Symmetry sectors of hard-core bosons on a trigonal bipyramid

The bonds ⟨ij⟩ are 1–2, 1–3, 1–4, 1–5, 2–3, 2–4, 2–5, 3–4, 3–5. N bosons, at most one to a site, have H = Σ [V nᵢnⱼ + t(bᵢ†bⱼ + bⱼ†bᵢ)]. Enclose the lowest eigenvalue E₀, and find its symmetry, for
  (a) N = 3; t = 3; V = −1 on 1–2, 1–3, 2–3 and 1 elsewhere
  (b) N = 3; t = 2; V = 3
  (c) N = 3; t = 1; V = 4
  (d) N = 3; t = 3; V = −1

Bounds are rounded outwards (lower ones down, upper ones up), and the distance from E₀ to the levels of any other sector is rounded down.

(a) Split the 10 states by their signs under the site swap (1 2)(4 5) and the site swap (1 2). In a sector, the amplitudes of a few configurations fix the rest, and each row below gives Hψ at one of them.

Sector (+ +), on 11100, 11010, 10110, 10011, 00111: [[−3, 6, 12, 0, 0], [3, 1, 6, 6, 0], [3, 3, 4, 3, 3], [0, 6, 6, 5, 3], [0, 0, 12, 6, 2]]. Its characteristic polynomial is x⁵ − 9x⁴ − 167x³ + 231x² + 2992x − 6144 = (x² + 3x − 16)(x³ − 12x² − 115x + 384). At x = −8.09 − u, x³ − 12x² − 115x + 384 is −(u³ + 36.27u² + 275.5043u + 0.502…), which has no zero for u ≥ 0, and at x = −8.08 it has the other sign, about 2.25. The factor x² + 3x − 16 first vanishes at −3/2 − √73/2 ≈ −5.77. So the lowest root lies between −8.09 and −8.08.

Sector (+ −), on 10110: one level, −2.

Sector (− +), on 11010, 10110: [[1, 6], [3, 4]]. Each diagonal entry, less the sizes of the rest of its row, gives the start of a Gershgorin disc: −5, 1. So no level is below −5.

Sector (− −), on 10110, 10011: [[−2, 3], [6, −1]]. Gershgorin's discs start at −5, −7. So no level is below −7.

So −8.09 ≤ E₀ ≤ −8.08, in sector (+ +). Every level of the other sectors is at least 1.08 higher.

(b) Split the 10 states by their signs under the site swap (1 2)(4 5) and the site swap (1 2).

Sector (+ +), on 11100, 11010, 10110, 10011, 00111: [[9, 4, 8, 0, 0], [2, 9, 4, 4, 0], [2, 2, 11, 2, 2], [0, 4, 4, 8, 2], [0, 0, 8, 4, 6]]. Its polynomial is x⁵ − 43x⁴ + 653x³ − 4373x² + 12682x − 12840 = (x² − 11x + 20)(x³ − 32x² + 281x − 642). At x = 3 − u, x³ − 32x² + 281x − 642 is −(u³ + 23u² + 116u + 60). The lowest root is 11/2 − √41/2 ≈ 2.2984.

Sector (+ −), on 10110: one level, 7.

Sector (− +), on 11010, 10110: [[9, 4], [2, 11]]. Gershgorin's discs start at 5, 9. So no level is below 5.

Sector (− −), on 10110, 10011: [[7, 2], [4, 4]]. Its polynomial is x² − 11x + 20. The lowest root is 11/2 − √41/2 ≈ 2.2984.

So E₀ = 11/2 − √41/2 ≈ 2.2984, in sectors (+ +) and (− −). Every level of the other sectors is at least 2.70 higher.

(c) Split the 10 states by their signs under the site swap (1 2)(4 5) and the site swap (1 2).

Sector (+ +), on 11100, 11010, 10110, 10011, 00111: [[12, 2, 4, 0, 0], [1, 12, 2, 2, 0], [1, 1, 13, 1, 1], [0, 2, 2, 9, 1], [0, 0, 4, 2, 8]]. Its polynomial is x⁵ − 54x⁴ + 1137x³ − 11676x² + 58482x − 114300 = (x² − 18x + 75)(x³ − 36x² + 414x − 1524). At x = 8 − u, x³ − 36x² + 414x − 1524 is −(u³ + 12u² + 30u + 4). The lowest root is 9 − √6 ≈ 6.5505.

Sector (+ −), on 10110: one level, 11.

Sector (− +), on 11010, 10110: [[12, 2], [1, 13]]. Gershgorin's discs start at 10, 12. So no level is below 10.

Sector (− −), on 10110, 10011: [[11, 1], [2, 7]]. Its polynomial is x² − 18x + 75. The lowest root is 9 − √6 ≈ 6.5505.

So E₀ = 9 − √6 ≈ 6.5505, in sectors (+ +) and (− −). Every level of the other sectors is at least 3.44 higher.

(d) Split the 10 states by their signs under the site swap (1 2)(4 5) and the site swap (1 2).

Sector (+ +), on 11100, 11010, 10110, 10011, 00111: [[−3, 6, 12, 0, 0], [3, −3, 6, 6, 0], [3, 3, 0, 3, 3], [0, 6, 6, 1, 3], [0, 0, 12, 6, −2]]. Its polynomial is x⁵ + 7x⁴ − 167x³ − 1497x² − 1224x + 432 = (x² + 11x + 12)(x³ − 4x² − 135x + 36). At x = −9.95 − u, x³ − 4x² − 135x + 36 is −(u³ + 33.85u² + 241.6075u + 1.83…), and at x = −9.94 it is about 0.58. The factor x² + 11x + 12 first vanishes at −11/2 − √73/2 ≈ −9.77. So the lowest root lies between −9.95 and −9.94.

Sector (+ −), on 10110: one level, −6.

Sector (− +), on 11010, 10110: [[−3, 6], [3, 0]]. Gershgorin's discs start at −9, −3. So no level is below −9.

Sector (− −), on 10110, 10011: [[−6, 3], [6, −5]]. Its polynomial is x² + 11x + 12. The lowest root is −11/2 − √73/2 ≈ −9.7720.

So −9.95 ≤ E₀ ≤ −9.94, in sector (+ +). Every level of the other sectors is at least 0.16 higher.